Ten quantum particles joined as a tree with five leaves: bounds from springs

Ten distinguishable particles of mass 1 move in the three-dimensional continuum at zero total momentum. They are bonded along 1–2, 1–3, 1–5, 2–6, 2–10, 3–4, 6–7, 6–9, 7–8, and H = Σpᵢ²/2mᵢ + Σ_bonds v(r), with ħ = 1. Bound the ground-state energy E for v = ln r and v = r⁴.

Bounds are rounded outwards (lower ones down, upper ones up), and the constants in their formulas in the safe direction. Percentages come from the printed numbers.

If the kinetic energy is at least Σap², with each p conjugate to its bond, then E is at least the sum of the lowest levels e(a) of ap² + v. The naive split divides each particle's 1/2m equally among its bonds. Any springs kr²/2 on the bonds give a split that wastes nothing: if their ground state has ⟨r²⟩ = (3/2)D on a bond, then a = kD²/2 and p = Σₗ⟨rₗ·r⟩pₗ/⟨r²⟩ (optimized Hall–Post). In the tables D, a and e are rounded down in turn, and sums count each bond of a row. For k = 1 the normal modes' z = ω² solve (z − 2)(z⁴ − 7z³ + 14z² − 8z + 1)(z⁴ − 9z³ + 24z² − 20z + 5) = 0, and are 0.173, 0.475, 0.662, 0.742, 2, 2.21, 2.91, 3.96, 4.88, so Σω = ΣD ≈ 11.6.
bonds | naive a | D | a
1–2, 2–6 | 1/6 + 1/6 = 1/3 | 1.19735 | 0.71682
1–3, 6–7 | 1/6 + 1/4 = 5/12 | 1.25450 | 0.78688
1–5, 6–9 | 1/6 + 1/2 = 2/3 | 1.32360 | 0.87595
2–10 | 1/6 + 1/2 = 2/3 | 1.32183 | 0.87361
3–4, 7–8 | 1/4 + 1/2 = 3/4 | 1.35500 | 0.91801

For v = ln r, scaling gives e(a) ≥ 1.04433 + (ln a)/2. The best springs obey k ∝ 1/D, solved by iteration (0.1 s) and rounded.
bond | naive e | e at k = 1 | tuned k | D | a | e
1–2 (×2) | 0.4950 | 0.87786 | 1 | 1.20817 | 0.72983 | 0.88685
1–3 (×2) | 0.6065 | 0.92449 | 0.92 | 1.31169 | 0.79144 | 0.92737
1–5 (×2) | 0.8415 | 0.97810 | 0.84 | 1.43760 | 0.86801 | 0.97355
2–10 | 0.8415 | 0.97676 | 0.84 | 1.43369 | 0.86329 | 0.97082
3–4 (×2) | 0.9004 | 1.00155 | 0.8 | 1.50921 | 0.91108 | 0.99776
Summing over bonds gives E ≥ 6.5283 (naive), 8.54076 (k = 1) and 8.54188 (tuned k). Parabolas α + 0.305 kr²/2 that touch v lie above it, so envelope theory gives Σα + (3/2)Σω ≤ 1.4116 + 16.2962 × √0.305, and E ≤ 10.4115. A Gaussian with variances sD has ⟨H⟩ ≤ 4.0741/s + 4.5 ln s + 4.6985, so E ≤ 8.7511 at s = 0.905. Write it as exp(−ρ²/4s). Any function of this hyperradius ρ sees at most −0.60358∇² + 9 ln ρ − 9.9640 in 27 dimensions, the operator that reproduces those terms, so E ≤ 8.7233. On a tree, a product of two-body ground states has no cross terms, so E ≤ 9 e(1) ≤ 9.3991, as e(1) ≤ 1.04434.
Thus 8.54188 ≤ E ≤ 8.7233. Relative to ⟨T⟩ = 4.5, the three splits fall short by 49%, 4.1% and 4.0%, and the envelope misses by 38%. Tuning the springs closes under 1% of the gap left at k = 1.

For v = r⁴, scaling gives e(a) ≥ 3.79967 a^(2/3). The best springs obey k ∝ D, solved by iteration (0.1 s) and rounded.
bond | naive e | e at k = 1 | tuned k | D | a | e
1–2 (×2) | 1.826 | 3.04335 | 0.92 | 1.24409 | 0.71196 | 3.02958
1–3 (×2) | 2.119 | 3.23855 | 0.95 | 1.28576 | 0.78525 | 3.23408
1–5 (×2) | 2.899 | 3.47855 | 0.98 | 1.33915 | 0.87872 | 3.48588
2–10 | 2.899 | 3.47235 | 0.98 | 1.33805 | 0.87728 | 3.48207
3–4 (×2) | 3.136 | 3.58903 | 1 | 1.35681 | 0.92046 | 3.59541
Summing over bonds gives E ≥ 22.859 (naive), 30.17131 (k = 1) and 30.17197 (tuned k). Parabolas α + 4.05 kr²/2 that touch v lie below it, so envelope theory gives Σα + (3/2)Σω ≥ −8.590 + 17.072 × √4.05, and E ≥ 25.766. A Gaussian with variances sD has ⟨H⟩ ≤ 4.2682/s + 231.92 s², so E ≤ 30.553 at s = 0.21. Functions of its hyperradius see at most −0.63233∇² + 0.29620 ρ⁴ in 27 dimensions, so E ≤ 30.483. On a tree, a product of two-body ground states has no cross terms, so E ≤ 9 e(1) ≤ 34.198, as e(1) ≤ 3.79968.
Thus 30.17197 ≤ E ≤ 30.483. Relative to the best upper bound, the three splits fall short by 25%, 1.0% and 1.0%, and the envelope misses by 15%. Tuning the springs closes under 1% of the gap left at k = 1.